Temple and Lehmann bounds for a power-law potential in the p wave

In the continuum in three dimensions, H = −∇² + V(r) (ħ = 1, mass ½), with V(r) = r^(5/4). Bound the lowest level E with ℓ = 1, using N-term polynomials in r times r² e^(−1.25r) or in r² times r² e^(−0.3r²) as reduced radial functions. Errors are relative to the kinetic energy.

Bounds are rounded outwards (lower ones down, upper ones up), and Temple's parameter ρ is rounded down. Errors and the gap come from the printed numbers.

Temple's bound, E ≥ ⟨H⟩ − σ²/(ρ − ⟨H⟩) with σ² = ⟨H²⟩ − ⟨H⟩², follows from (H − E)(H − ρ) ≥ 0. It needs a ρ above ⟨H⟩ and no higher than the rest of this sector's spectrum. Interval arithmetic shows V + 2/r² ≥ 11.8122 + 0.071796/sinh²(0.2r) − 11.0124 sech²(0.2r). That Pöschl–Teller potential, a constant plus α²s(s − 1)/sinh²(αr) − α²b(b + 1) sech²(αr) with α = 0.2, s = 1.93 and b = 16.1, adds −α²(b − s − 2n)² to that constant for n nodes. It therefore has its second level at 11.8122 − (0.2·12.17)² ≈ 5.888, so take ρ = 5.8. For reference, node counting gives 3.82562727 < E < 3.82562728, with a kinetic energy near 1.47. The tables give the N-term Ritz upper bound, that state's variance and Temple bound, and Lehmann's lower bound. Brackets give errors from the middle of the node count's interval.

For u = r² e^(−1.25r), Hu/u = 5/r − 1.5625 + r^(5/4). ⟨1/r⟩ = 5/8 = 0.625 and ⟨r^(5/4)⟩ ≈ 2.45024, so ⟨H⟩ ≈ 4.01274. The square is 25/r² − 15.625/r + 2.44140625 + 10r^(1/4) − 3.125r^(5/4) + r^(5/2), so ⟨H²⟩ ≈ 13.021 − 9.766 + 2.441 + 11.668 − 7.657 + 7.890 ≈ 17.597 and σ² ≈ 1.495. Temple subtracts 1.495/1.787 ≈ 0.8366.
With u normalized and ru added, the matrices of 1, H and H² are S ≈ [[1, 2], [2, 4.8]], H ≈ [[4.01274, 8.0006], [8.0006, 21.2643]] and G ≈ [[17.5973, 32.7667], [32.7667, 101.673]]. From the unrounded entries, Ritz's equation is λ² − 10.6537λ + 26.6479 ≈ 0. Lehmann's bound, the best Temple bound in the span, is the root below ρ of det(G − ρH − λ(H − ρS)), here λ² − 18.3935λ + 52.3722 ≈ 0.
N | Ritz | its σ² | its Temple bound | Lehmann
1 | 4.02 (13%) | 1.50 | 3.17 (45%) | 3.17 (45%)
2 | 4.02 (13%) | 1.444 | 3.20 (43%) | 3.52 (21%)
3 | 3.864 (2.6%) | 0.225 | 3.747 (5.3%) | 3.786 (2.7%)
4 | 3.8336 (0.54%) | 0.171 | 3.746 (5.4%) | 3.795 (2.1%)
6 | 3.8277 (0.14%) | 0.0255 | 3.814 (0.79%) | 3.8218 (0.26%)
8 | 3.82587 (0.017%) | 0.00948 | 3.8210 (0.31%) | 3.8240 (0.11%)
At N = 8 (60 ms), the Ritz state's innermost 1% of probability carries 76% of σ², and its outermost 1% carries 8%.

For u = r² e^(−0.3r²), Hu/u = 3 + r^(5/4) − 0.36r². ⟨r^(5/4)⟩ ≈ 2.3305745 and ⟨r²⟩ = 25/6 ≈ 4.1666667, so ⟨H⟩ ≈ 3.8305745. The square is 9 + 6r^(5/4) − 2.16r² + r^(5/2) − 0.72r^(13/4) + 0.1296r⁴, so ⟨H²⟩ ≈ 9.000000 + 13.983447 − 9.000000 + 6.300725 − 8.739654 + 3.150000 ≈ 14.694518 and σ² ≈ 0.021217. Temple subtracts 0.021217/1.9694 ≈ 0.01077.
Adding r²u gives S ≈ [[1, 4.16667], [4.16667, 24.3056]], H ≈ [[3.83057, 15.8884], [15.8884, 107.41]] and G ≈ [[14.6945, 60.5763], [60.5763, 498.599]]. From the unrounded entries, Ritz's equation is λ² − 9.807945λ + 22.89601 ≈ 0. Lehmann's is λ² − 10.43118λ + 25.25496 ≈ 0.
N | Ritz | its σ² | its Temple bound | Lehmann
1 | 3.8306 (0.34%) | 0.0212 | 3.8198 (0.40%) | 3.8198 (0.40%)
2 | 3.83023 (0.31%) | 0.0210 | 3.8195 (0.42%) | 3.8200 (0.38%)
3 | 3.82589 (0.018%) | 0.00228 | 3.82473 (0.061%) | 3.82484 (0.054%)
4 | 3.82576 (0.0090%) | 0.00133 | 3.82508 (0.037%) | 3.82509 (0.037%)
6 | 3.825644 (0.0011%) | 0.000256 | 3.82551 (0.0080%) | 3.82551 (0.0080%)
8 | 3.8256310 (0.00025%) | 0.0000816 | 3.825589 (0.0026%) | 3.825590 (0.0025%)
At N = 8 (90 ms), the Ritz state's innermost 1% of probability carries 47% of σ², and its outermost 1% carries 12%. The node count's ρ = 5.92 would take Lehmann's bound to 3.825592 (0.0024%).

With ρ = 5.8, the tables give at best 3.825590 ≤ E ≤ 3.8256310, a gap of 0.0028%.